22 free fermions in a decomino

· A B · · ·
· C D · · ·
E F G H I J

A to J are unit squares. Spinless fermions fill the lowest 22 levels λₙ of the continuum −∇² in their union, which has hard walls. Bound each level and the total energy. How evenly do they spread?

Bounds are rounded outwards (lower ones down, upper ones up). Gaps and percentages come from the printed bounds.

With area 10, the Li–Yau bound on the sum is 2π×22²/10 ≥ 304.1. Cutting the region into rectangles, and freeing each side that isn't entirely wall, lowers every level. A rectangle's levels are π² times the sum of (half-waves/length)² along x and y:

piece | size | hard on | levels/π²
ABCD | 2×2 | left, right, top | (1/2)² + (1/4)² = 5/16; (1/2)² + (3/4)² = 13/16; 1 + (1/4)² = 17/16; 1 + (3/4)² = 25/16; (1/2)² + (5/4)² = 29/16; (3/2)² + (1/4)² = 37/16; 1 + (5/4)² = 41/16; (3/2)² + (3/4)² = 45/16; too high: (1/2)² + (7/4)² = 53/16
E | 1×1 | left, bottom, top | (1/2)² + 1 = 5/4; (3/2)² + 1 = 13/4; too high: (1/2)² + 2² = 17/4
FG | 2×1 | bottom | 0 + (1/2)² = 1/4; (1/2)² + (1/2)² = 1/2; 1 + (1/2)² = 5/4; 0 + (3/2)² = 9/4; (1/2)² + (3/2)² = 5/2; (3/2)² + (1/2)² = 5/2; 1 + (3/2)² = 13/4; too high: 2² + (1/2)² = 17/4
HIJ | 3×1 | right, bottom, top | (1/6)² + 1 = 37/36; (1/2)² + 1 = 5/4; (5/6)² + 1 = 61/36; (7/6)² + 1 = 85/36; (3/2)² + 1 = 13/4; too high: (1/6)² + 2² = 145/36

Hard partitions raise every level:

piece | size | levels/π²
ABCDFG | 2×3 | (1/2)² + (1/3)² = 13/36; (1/2)² + (2/3)² = 25/36; 1 + (1/3)² = 10/9; (1/2)² + 1 = 5/4; 1 + (2/3)² = 13/9; 1 + 1 = 2; (1/2)² + (4/3)² = 73/36; (3/2)² + (1/3)² = 85/36; (3/2)² + (2/3)² = 97/36; 1 + (4/3)² = 25/9; (1/2)² + (5/3)² = 109/36; (3/2)² + 1 = 13/4; 1 + (5/3)² = 34/9; (3/2)² + (4/3)² = 145/36; 2² + (1/3)² = 37/9; too high: (1/2)² + 2² = 17/4
E | 1×1 | 1 + 1 = 2; too high: 1 + 2² = 5
HIJ | 3×1 | (1/3)² + 1 = 10/9; (2/3)² + 1 = 13/9; 1 + 1 = 2; (4/3)² + 1 = 25/9; (5/3)² + 1 = 34/9; (1/3)² + 2² = 37/9; too high: (2/3)² + 2² = 40/9

Crouzeix–Raviart levels μₙ on triangles of diameter at most h give 1/λₙ ≤ 1/μₙ + (0.1893h)² (Liu). This proves λ₂₈ ≥ 44.5, which lets the Lehmann–Goerisch method turn 27 piecewise polynomial Ritz functions into lower bounds. Level by level, there are four lower bounds and two upper ones:

n | ≥ cut | ≥ enclosing 6×3 box | ≥ Liu | ≥ Lehmann | ≤ Ritz | ≤ partitioned
1 | 2.46 | 1.37 | 3.39 | 3.4026 | 3.4027 | 3.57
2 | 3.08 | 2.19 | 6.40 | 6.4315 | 6.4317 | 6.86
3 | 4.93 | 3.56 | 9.21 | 9.2954 | 9.2955 | 10.97
4 | 8.01 | 4.66 | 10.68 | 10.7399 | 10.7400 | 10.97
5 | 10.14 | 5.48 | 11.55 | 11.6137 | 11.6138 | 12.34
6 | 10.48 | 5.48 | 12.23 | 12.2971 | 12.2972 | 14.26
7 | 12.33 | 6.85 | 13.55 | 13.6261 | 13.6262 | 14.26
8 | 12.33 | 7.95 | 15.20 | 15.3050 | 15.3051 | 19.74
9 | 12.33 | 8.77 | 17.01 | 17.1272 | 17.1273 | 19.74
10 | 15.42 | 10.14 | 19.60 | 19.7392 | 19.7393 | 19.74
11 | 16.72 | 10.96 | 19.76 | 19.9357 | 19.9358 | 20.02
12 | 17.88 | 10.96 | 21.33 | 21.5561 | 21.5563 | 23.31
13 | 22.20 | 11.24 | 23.86 | 24.1087 | 24.1089 | 26.60
14 | 22.82 | 12.33 | 25.36 | 25.6114 | 25.6116 | 27.42
15 | 23.30 | 14.25 | 26.81 | 27.0950 | 27.0954 | 27.42
16 | 24.67 | 14.25 | 29.01 | 29.4002 | 29.4006 | 29.89
17 | 24.67 | 14.53 | 29.80 | 30.1618 | 30.1624 | 32.08
18 | 25.29 | 16.72 | 30.94 | 31.3564 | 31.3572 | 37.29
19 | 27.75 | 17.82 | 35.00 | 35.4970 | 35.4993 | 37.29
20 | 32.07 | 17.82 | 35.23 | 35.7916 | 35.7937 | 39.76
21 | 32.07 | 18.64 | 37.57 | 38.1732 | 38.1780 | 40.58
22 | 32.07 | 18.64 | 39.45 | 40.2098 | 40.2149 | 40.58

Below, bracketing sums the cut and partitioned columns, and the finer Liu row and the last row sum theirs. The other rows are separate runs. Rows with a polynomial degree use Lehmann–Goerisch and Ritz, on meshes that are plain or graded towards the re-entrant corners. Liu's totals are compared with the last upper bound.

method | size | total ≥ | total ≤ | gap/upper | time
bracketing | 4 and 3 pieces | 393 | 515 | 24% | –
Liu, h = 0.35 | 444 edges | 405.9 | – | 15% | 50 ms
Liu, h = 0.088 | 7536 edges | 472.9 | – | 1.2% | 1.0 s
degree 2 | 125 functions | no bound, as Ritz value 27 is 48.49 | 506.4 | – | 10 ms
degree 3 | 307 functions | 430 | 481 | 11% | 40 ms
degree 3, graded | 511 functions | 442 | 481 | 8.1% | 70 ms
degree 5, graded | 2071 functions | 478.474 | 478.493 | 0.0040% | 0.3 s

A uniform gas would have 2.20 particles per unit area. The trial determinant has these densities, uncertified:

   · 2.13 2.13    ·    ·    ·
   · 2.55 2.56    ·    ·    ·
1.54 2.62 2.64 2.13 2.11 1.59